Free energy of the spin-½ XY ferromagnet on the bilayer trellis lattice at T = 5

The infinite bilayer trellis lattice has sites A, B, C and D in each cell (x,y). The bonds are A–A(1,0), A–B, A–C, A–C(−1,0), A–C(0,−1), B–B(1,0), B–D, B–D(−1,0), B–D(0,−1), C–C(1,0), C–D, D–D(1,0) and their translates, where a bare letter means cell 0. Each site has Pauli matrices X, Y, Z, and H is the sum of −XᵢXⱼ − YᵢYⱼ over bonds. Bound f = −T ln tr e^(−H/T) per site.

Bounds are rounded outwards (lower ones down, upper ones up). Gaps and their scale Δ come from the printed numbers, and Δ is rounded up.

Cover the lattice with copies of a tile of N sites. The product of their Gibbs states gives Nf ≤ −T ln tr e^(−H_tile/T) + ⟨cut bonds⟩ (Gibbs–Bogoliubov).

The tile 1 = A, 2 = B, 3 = C, 4 = D has these levels, with Sᶻ = ΣZᵢ/2.
Sᶻ = 0: on ↑↑↓↓, ↑↓↑↓, ↑↓↓↑, ↓↑↑↓, ↓↑↓↑, ↓↓↑↑, [0, 0, −2, −2, 0, 0; 0, 0, −2, −2, 0, 0; −2, −2, 0, 0, −2, −2; −2, −2, 0, 0, −2, −2; 0, 0, −2, −2, 0, 0; 0, 0, −2, −2, 0, 0] gives −4√2, 0 (×4), 4√2
Sᶻ = ±1: on ↑↑↑↓, ↑↑↓↑, ↑↓↑↑, ↓↑↑↑, [0, −2, −2, 0; −2, 0, 0, −2; −2, 0, 0, −2; 0, −2, −2, 0] gives −4, 0 (×2), 4
Sᶻ = ±2: 0
The trace is e^(1.131) + 2e^(4/5) + 10 + 2e^(−4/5) + e^(−1.13) ≈ 18.772, and the cut bonds average zero, so f ≤ −3.6654.

These are the bounds from the most compact tiles found, with times that leave out that search.
N | bonds kept | f ≤ | time
4 | 4 of 12 | −3.6654 | 0.01 s
8 | 14 of 24 | −3.8532 | 0.02 s
12 | 24 of 36 | −3.9165 | 1 s

Now order the sites by y, then x, then letter. Give each a shield, a few earlier sites, and let h be its bonds to earlier sites. By strong subadditivity, f is at least the mean over sites of ⟨h⟩ − T[S(site and shield) − S(shield)]. Each term alone is at least −T ln λmax(R), where R is e^(−h/T) traced over the site.
A has the earlier neighbours C(−1,0), A(−1,0), C(0,−1), and R has eigenvalues 2.081 (×4), 2.250 (×2), 2.587 (×2). Its shield then grows by D(−1,0), C(1,−1).
B has the earlier neighbours A, D(−1,0), B(−1,0), D(0,−1), and R has eigenvalues 2.000 (×2), 2.164 (×6), 2.329 (×3), 2.337 (×2), 2.857 (×2), 3.039. Its shield then grows by D(1,−1).
C has the earlier neighbours A, C(−1,0), and R has eigenvalues 2.000, 2.164 (×2), 2.329. Its shield then grows by B, C(1,−1), D(−1,0).
D has the earlier neighbours C, B, D(−1,0), and R has eigenvalues 2.081 (×4), 2.250 (×2), 2.587 (×2). Its shield then grows by D(1,−1), D(2,−1).
So −(5/4) ln(2.587 × 3.039 × 2.329 × 2.587) gives f ≥ −4.83. The Markov entropy decomposition instead minimizes that mean over density matrices that agree wherever their images under H's symmetries overlap, with shields grown to k sites. Its gap to the best tiling's f ≤ −3.9165 is given relative to Δ = 0.775, the most that the best lower bound lets f lie below −T ln 2.
k | unknown averages | f ≥ | gap/Δ | time
2 | 73 | −4.4682 | 71% | 0.4 s
3 | 81 | −4.3988 | 62% | 0.2 s
4 | 186 | −4.3490 | 56% | 0.5 s
5 | 872 | −4.2401 | 42% | 5 s

These are some uncertified averages in the density matrices that attain those bounds.
average | k = 2 | k = 3 | k = 5
⟨XX⟩ on A, A(1,0) | 0.315 | 0.323 | 0.282
⟨XX⟩ on A, B | 0.353 | 0.315 | 0.284
⟨XX⟩ on A, C | 0.347 | 0.316 | 0.299
⟨XX⟩ on A, C(0,−1) | 0.353 | 0.343 | 0.284
⟨XX⟩ on C(−1,0), C(0,−1) | 0.522 | 0.456 | 0.194
⟨XX⟩ on A(−1,0), C(0,−1) | 0.476 | 0.508 | 0.223
⟨XX⟩ on A, D(−1,0) | 0.522 | 0.247 | 0.208
⟨XX⟩ on A, B(−1,0) | 0.476 | 0.561 | 0.201
⟨XX⟩ on A, D(0,−1) | 0.548 | 0.469 | 0.579

With translations as the only lattice symmetry, k = 4 gives −4.3801. For comparison, the high-temperature series −T ln 2 − 3T⁻¹ − 2T⁻² is no bound. It is set beside the bounds on f here.
T | k = 4 ≥ | tiles ≤ | series
20 | −14.067 | −13.966 | −14.018
10 | −7.350 | −7.144 | −7.251
5 | −4.349 | −3.916 | −4.146
5/2 | −3.480 | −2.668 | −3.253
5/4 | −3.444 | −2.380 | −4.546